Rydberg blockade on a king's graph with vacancies (8 atoms), at detuning Δ = 6

8 atoms sit on a square grid of spacing 1 (dots are empty):
  1  .  2  3
  .  4  5  6
  7  .  8  .
A radius of 1.6 blockades 13 pairs: 1–4, 2–3, 2–4, 2–5, 2–6, 3–5, 3–6, 4–5, 4–7, 4–8, 5–6, 5–8, 6–8. No such pair may be doubly excited. In units of half the Rabi frequency, H = −Σ σˣᵢ − Δk on the allowed configurations, where k counts excited atoms and Δ = 6. Bound the lowest energy E₀.

Bounds, including those on Hψ/ψ, ⟨k⟩ and the cliques' levels, are rounded outwards (lower ones down, upper ones up). Widths come from the printed bounds.

Keeping the blockade only inside the cliques {1,4}, {2,3,5,6}, {7}, {8} enlarges the space, which can only lower the energy. Each clique is then a superatom whose drive grows as √size, with lowest level −(6 + √(36 + 4×4))/2 > −6.606, −(6 + √(36 + 4×2))/2 > −6.317 and −(6 + √(36 + 4×1))/2 > −6.163, so E₀ ≥ −6.606 − 6.317 − 2×6.163 = −25.249.

Off-diagonal elements are ≤ 0, so E₀ ≥ min Hψ/ψ for any ψ > 0 (Barta). The N(k) configurations with k excitations leave at most F(k) atoms free to be excited. Take ψ = 2.5ᵏ. Then Hψ/ψ (last column) is lowest for an excited set that leaves the most free:
k | N | such a set | its free atoms | F | −k/2.5 − 6k − 2.5F ≥
0 | 1 | {} | {1…8} | 8 | −20
1 | 8 | {1} | {2,3,5,6,7,8} | 6 | −21.4
2 | 15 | {1,7} | {2,3,5,6,8} | 5 | −25.3
3 | 9 | {1,7,8} | {2,3} | 2 | −24.2
4 | 2 | {1,2,7,8} | {} | 0 | −25.6
So this ψ gives E₀ ≥ −25.60. From above, ψ = 6.9ᵏ weights the rows by N×47.61ᵏ, mostly k = 3 (8.6%) and k = 4 (91.1%). The unrounded weights give ⟨k⟩ ≥ 3.907, so E₀ ≤ −(6 + 2/6.9)⟨k⟩ ≤ −24.57.

Now let ψ be any function of k. Barta gives E₀ ≥ −25.31 if every ratio r(k) = ψ(k+1)/ψ(k) has F(k)r(k) ≤ 25.31 − 6k − k/r(k−1). Rounding each down:
  r(0) = 25.31/8 → 3.163
  r(1) = (25.31 − 6 − 1/3.163)/6 → 3.165
  r(2) = (25.31 − 12 − 2/3.165)/5 → 2.535
  r(3) = (25.31 − 18 − 3/2.535)/2 → 3.063
and finally 25.31 − 24 − 4/3.063 ≈ 0.0041 ≥ 0. This is a tridiagonal eigenproblem with squared off-diagonals (k+1)F(k) = 8, 12, 15, 8. Rayleigh's upper bound replaces F(k) by its mean (k+1)N(k+1)/N(k), giving 8, 2²×15/8 ≈ 7.50, 3²×9/15 ≈ 5.40, 4²×2/9 ≈ 3.56.

Or each excited atom brings its own factor:
atoms | neighbours | factor | true occupation ≈
1, 7 | 1: {4} | 6.09 | 0.97
3 | 3: {2,5,6} | 3.16 | 0.48
8 | 8: {4,5,6} | 5.86 | 0.97
2 | 2: {3,4,5,6} | 3.16 | 0.48
6 | 6: {2,3,5,8} | 0.15 | <0.0001
4 | 4: {1,2,5,7,8} | 0.16 | <0.0001
5 | 5: {2,3,4,6,8} | 0.15 | <0.0001
Of the 35 configurations, none is worse than the first of these three:
  {6} excited, {1,4,7} free: −6 − 1/0.15 − 2×6.09 − 0.16 ≥ −25.007
  {1,6,7} excited, none free: −18 − 2/6.09 − 1/0.15 ≥ −24.996
  {1,5,7} excited, none free: −18 − 2/6.09 − 1/0.15 ≥ −24.996
So E₀ ≥ −25.007, against −25.60 with one factor.

Barta's and Rayleigh's bounds, each optimized separately, with parameters counted after symmetry and widths relative to the 0.803846 that driving provably gains below −24:
  ψ(k), from the two tridiagonal eigenvalues (4 parameters): [−25.3066, −24.5794], 90%
  a factor per excited atom (7 parameters): [−24.8159, −24.8038], 1.5%
  × a function of k (10 parameters): [−24.8052, −24.8038], 0.17%
  × a factor per free atom (14 parameters): [−24.803853, −24.803846], <0.001%
  × pair factors at distance 2 in the blockade graph (19 parameters): [−24.803850, −24.803846], <0.001%
  eigenvector (all 35 configurations): [−24.803847, −24.803846]

Eigenvectors also give E₀ ≥ −23.8364 at Δ = 5.75 and −25.7738 at 6.25. By concavity in Δ, the ground state's ⟨k⟩ lies between 4(24.803846 − 23.8364) = 3.869784 and 4(25.7738 − 24.803846) = 3.879816. So a measurement finds one of the 2 maximum independent sets with probability ≥ ⟨k⟩ − 3 ≥ 0.869784 (numerically 0.88).